Replacing the long-range repulsion in the dication of [4]radialene by a short-range lower bound

The neutral parent is C₈H₈, with the SMILES C=C1C(=C)C(=C)C1=C. Its eight carbons, numbered in that order, have one π orbital each, and the eight bonds are 1–2–3–4, 5–6, 7–8, 2–7, 3–5 and 5–7. The Hamiltonian is H = −t Σ hᵢⱼ + U Σ nᵢ↑nᵢ↓ + Σ Vᵢⱼ(nᵢ − 1)(nⱼ − 1), where hᵢⱼ = Σσ (c†ᵢσ cⱼσ + h.c.) hops along a bond. Here t = 2.4 eV and U = 11.26 eV. The geometry is idealized as flat, with bonds of 1.4 Å, regular rings and radial bonds from the rings. The last sum has each pair of atoms once. At r Å apart, Vᵢⱼ is Ohno's form U/√(1 + (Ur/14.4)²) rounded to 0.01 eV, which at the shortest distances gives 7.59 eV at 1.40 Å, 6.11 eV at 1.98 Å and 4.99 eV at 2.59 Å.

E₀ is the lowest energy of this finite Pariser–Parr–Pople model with six π electrons. How much of the repulsion can a short-range model keep, while staying below it as an operator?

Bounds are rounded outwards (lower ones down, upper ones up), and the uniform repulsion W is rounded down. Errors come from the printed numbers.

Up to one-body terms the repulsion is ½Σᵢⱼ Vᵢⱼnᵢnⱼ, with Vᵢᵢ = U. Its rows for inequivalent atoms are:
atom 1: 11.26, 7.59, 4.99, 3.98, 3.98, 2.91, 4.99, 3.98
atom 2: 7.59, 11.26, 7.59, 4.99, 6.11, 3.98, 7.59, 4.99

Put xᵢ = nᵢ − ρᵢ, with ρ = (0.52, 0.98, 0.98, 0.52, 0.98, 0.52, 0.98, 0.52) rounded from the symmetry-averaged density of H's numerical ground state, so that Σxᵢ = 0; all eigenvalues below are on such neutral vectors. If V − W is positive semidefinite on them, dropping ½x·(V − W)x can only lower the energy. This is Onsager's argument, and it leaves the repulsion W and a one-body potential. The simpler model's ground state, tried in the full H, also gives an upper bound. A uniform on-site W can be as large as V's least eigenvalue, 1.637 eV, whose charge pattern is (0.16, −0.47, 0.47, −0.16, −0.47, 0.16, 0.47, −0.16). With W = 1.63 eV, the dropped term's mean in H's numerical ground state is spread over V's eigenvectors as follows.

eigenvalue v | ⟨x²⟩ along it | ½(v − 1.63)⟨x²⟩
1.637 | 0.8574 | 0.003
2.801 (2 modes together) | 1.1740 | 0.687
5.790 | 0.4479 | 0.932
6.763 | 0.1868 | 0.479
10.699 (2 modes together) | 0.3432 | 1.556

A small semidefinite program then chooses, for each of three ranges, a W that is positive semidefinite on neutral vectors and makes that mean nearly least, and V − W ⪰ 0 is checked exactly after rounding. The table has one entry of each symmetry class where some W isn't 0.

atom or pair | V | W on-site | W up to one bond | W up to two bonds
1 | 11.26 | 4.20 | 6.11 | 6.20
2 | 11.26 | 0.92 | 3.43 | 6.07
1–2 | 7.59 | 0 | 1.65 | 2.63
2–3 | 7.59 | 0 | 0.64 | 2.63
1–3 | 4.99 | 0 | 0 | 0.52
2–5 | 6.11 | 0 | 0 | 1.38

Each interacting model's energy is certified by Cholesky factorization in every spin sector, in about 0.9 s. The best determinant found, which breaks spin symmetry with |n↑ − n↓| up to 0.30, gives −13.367 eV, which is 1.036 eV above the last row's upper bound. Errors are measured from that bound, as shares of this correlation energy.

W | largest eigenvalue of V − W | dropped term's mean in H's state | Σ⟨nᵢ↑nᵢ↓⟩ in the simpler model | E₀ ≥ | E₀ ≤ | lower bound's error
none (Hartree) | 10.70 | 6.110 | 1.18 | −21.411 | −12.658 | 676%
uniform on-site | 9.07 | 3.657 | 1.06 | −18.601 | −13.602 | 405%
on-site | 7.80 | 2.821 | 1.05 | −17.573 | −13.946 | 306%
up to one bond | 3.96 | 1.183 | 1.00 | −15.685 | −14.297 | 124%
up to two bonds | 2.60 | 0.499 | 0.97 | −14.937 | −14.366 | 52%
all of V | 0.00 | 0.000 | 0.97 | −14.404 | −14.403 | –

Cutting V off in the fluctuations x, while keeping the one-body potential, isn't safe. Taking U alone or U and the bonds' Vᵢⱼ as W leaves least eigenvalues of −9.62 and −8.80 eV in V − W, and gives energies of about −5.783 and −22.523 eV, the first of which is above E₀.